Freezing one spin at a time: a lower bound for an acyclic C₁₃H₁₅ anion in the Hubbard model

The neutral parent is C₁₃H₁₅, with the SMILES [CH2]C(=C)C(C=C)=CC=CC=CC=C. Its 13 carbons, numbered in that order, have one π orbital each, and the 12 bonds are 1–2–3, 4–5–6, 7–8–…–13, 2–4 and 4–7. The Hamiltonian is H = −t Σ hᵢⱼ + U Σ nᵢ↑nᵢ↓, where hᵢⱼ = Σσ (c†ᵢσ cⱼσ + h.c.) hops along a bond. Here t = 1 and U = 3, so energies are in units of t.

We bound E₀, the lowest energy of this finite lattice model with 14 π electrons, from below using only 13×13 matrices.

Bounds are rounded outwards (lower ones down, upper ones up), unless marked “about”. Gaps and percentages come from the printed numbers.

The Hückel levels are ±2.132, ±1.816, ±1.414, ±1.187, ±0.823, ±0.265 and 0, so 14 free electrons close a shell below a gap of 0.265. Minimizing the one-body part and the interaction separately gives about −12.27. From above, the best determinant found, with Sᶻ = 1, gives −4.885 and a matrix-product state of bond dimension 200 gives E₀ ≤ −6.226, a correlation energy of 1.341.

Every multiplet has a state with seven electrons of each spin. Write H = H↑ + H↓, where H↑ has the up spins' one-body terms and half of the interaction. The down electrons don't move in H↑ (a Falicov–Kimball model), so its minimum is found by freezing them on seven atoms, raising those by 1.5, and filling the lowest seven levels. H↓ has the same minimum. There are 1,716 patterns, in 1,254 symmetry classes, and all were bounded in interval arithmetic in 0.1 s. These are the lowest eight and the highest two. A bond is cut if just one of its ends holds a frozen electron.

frozen on | equivalent patterns | bonds cut | moving electrons there | energy ≥
{2, 5, 7, 9, 11, 12, 13} | 1 | 10 | 2.08 | −3.6765
{2, 5, 7, 9, 10, 11, 13} | 1 | 10 | 2.10 | −3.6452
{2, 4, 5, 7, 9, 11, 13} | 1 | 9 | 2.07 | −3.6399
{2, 5, 7, 8, 9, 11, 13} | 1 | 10 | 2.09 | −3.6393
{2, 4, 5, 6, 8, 10, 12} | 1 | 9 | 2.11 | −3.6108
{2, 5, 7, 9, 10, 11, 12} | 1 | 9 | 2.08 | −3.6042
{2, 4, 6, 7, 8, 10, 12} | 1 | 9 | 2.12 | −3.5949
{2, 5, 7, 8, 9, 10, 12} | 1 | 9 | 2.07 | −3.5926
{1, 2, 4, 7, 8, 12, 13} | 2 | 4 | 2.85 | −2.7026
{1, 2, 3, 5, 6, 12, 13} | 1 | 3 | 2.83 | −2.6747

With {2, 5, 7, 9, 11, 12, 13} frozen, the filled levels are −1.509, −1.125, −0.705, −0.548, −0.087, 0 and 0.298, and the next is 1.546. Before rounding, the filled levels add up to the table's first energy, so E₀ ≥ 2×(−3.6765) = −7.3530. That closes 81% of the distance from −12.27 to the upper bound and leaves 84% of the correlation energy.

Nothing yet makes the frozen and the moving electrons share one density, as the two spins do at Sᶻ = 0 in any multiplet. Adding Σ wᵢ(nᵢ↑ − nᵢ↓) to H↑ and subtracting it from H↓ leaves H unchanged, and keeps the halves mirror images. A moving electron now pays wᵢ and a frozen one −wᵢ. The table gives mean densities per spin and atom for the pattern above, each rounded on its own, and tuned values of w, with w₁ = 0.

equivalent atoms | frozen | moving | trial state | w
1, 3 | 0 | 0.88 | 0.52 | 0
2 | 1 | 0.29 | 0.52 | −0.17
4 | 0 | 0.76 | 0.57 | −0.12
5 | 1 | 0.24 | 0.53 | −0.14
6 | 0 | 0.84 | 0.53 | −0.06
7 | 1 | 0.22 | 0.56 | −0.11
8 | 0 | 0.78 | 0.56 | −0.11
9 | 1 | 0.23 | 0.56 | −0.1
10 | 0 | 0.77 | 0.54 | −0.11
11 | 1 | 0.28 | 0.55 | −0.1
12 | 1 | 0.51 | 0.52 | −0.14
13 | 1 | 0.32 | 0.53 | −0.05

lowest patterns now | bonds cut | filled levels' sum ≥ | Σw over the pattern | energy ≥
{1, 2, 3, 5, 7, 9, 12} | 9 | −4.0985 | −0.66 | −3.4385
{2, 5, 7, 9, 10, 11, 13} | 10 | −4.2183 | −0.78 | −3.4383
{1, 2, 3, 5, 7, 10, 12} | 9 | −4.1060 | −0.67 | −3.4360
{2, 5, 6, 7, 9, 11, 13} | 11 | −4.1648 | −0.73 | −3.4348
{2, 5, 7, 8, 9, 11, 13} | 10 | −4.2146 | −0.78 | −3.4346
{1, 2, 3, 5, 8, 10, 12} | 9 | −4.1045 | −0.67 | −3.4345

So E₀ ≥ 2×(−3.4385) = −6.8770, and the gap shrinks by 42%, to 49% of the correlation energy. For other U and electron numbers N the same steps give:

U | N | a lowest pattern at w = 0 | bonds cut | E₀ ≥ | with tuned w | E₀ ≤ (determinant)
−4 | 14 | {1, 3, 4, 6, 8, 10, 12} | 12 | −36.084 | −35.867 | −33.600
0.5 | 14 | {2, 5, 7, 9, 11, 12, 13} | 10 | −13.624 | −13.461 | −13.338
2 | 14 | {2, 5, 7, 9, 11, 12, 13} | 10 | −9.577 | −9.166 | −7.953
4 | 14 | {2, 5, 7, 9, 11, 12, 13} | 10 | −5.384 | −4.881 | −2.454
8 | 14 | {2, 4, 5, 7, 9, 11, 13} | 9 | 0.892 | 1.404 | 4.008
16 | 14 | {2, 4, 5, 7, 8, 10, 12} | 8 | 10.487 | 10.973 | 13.139
3 | 12 | {1, 3, 4, 6, 8, 10} | 10 | −10.353 | −9.877 | −7.885
3 | 16 | {2, 4, 5, 7, 8, 9, 10, 12} | 6 | −2.762 | −1.833 | −0.079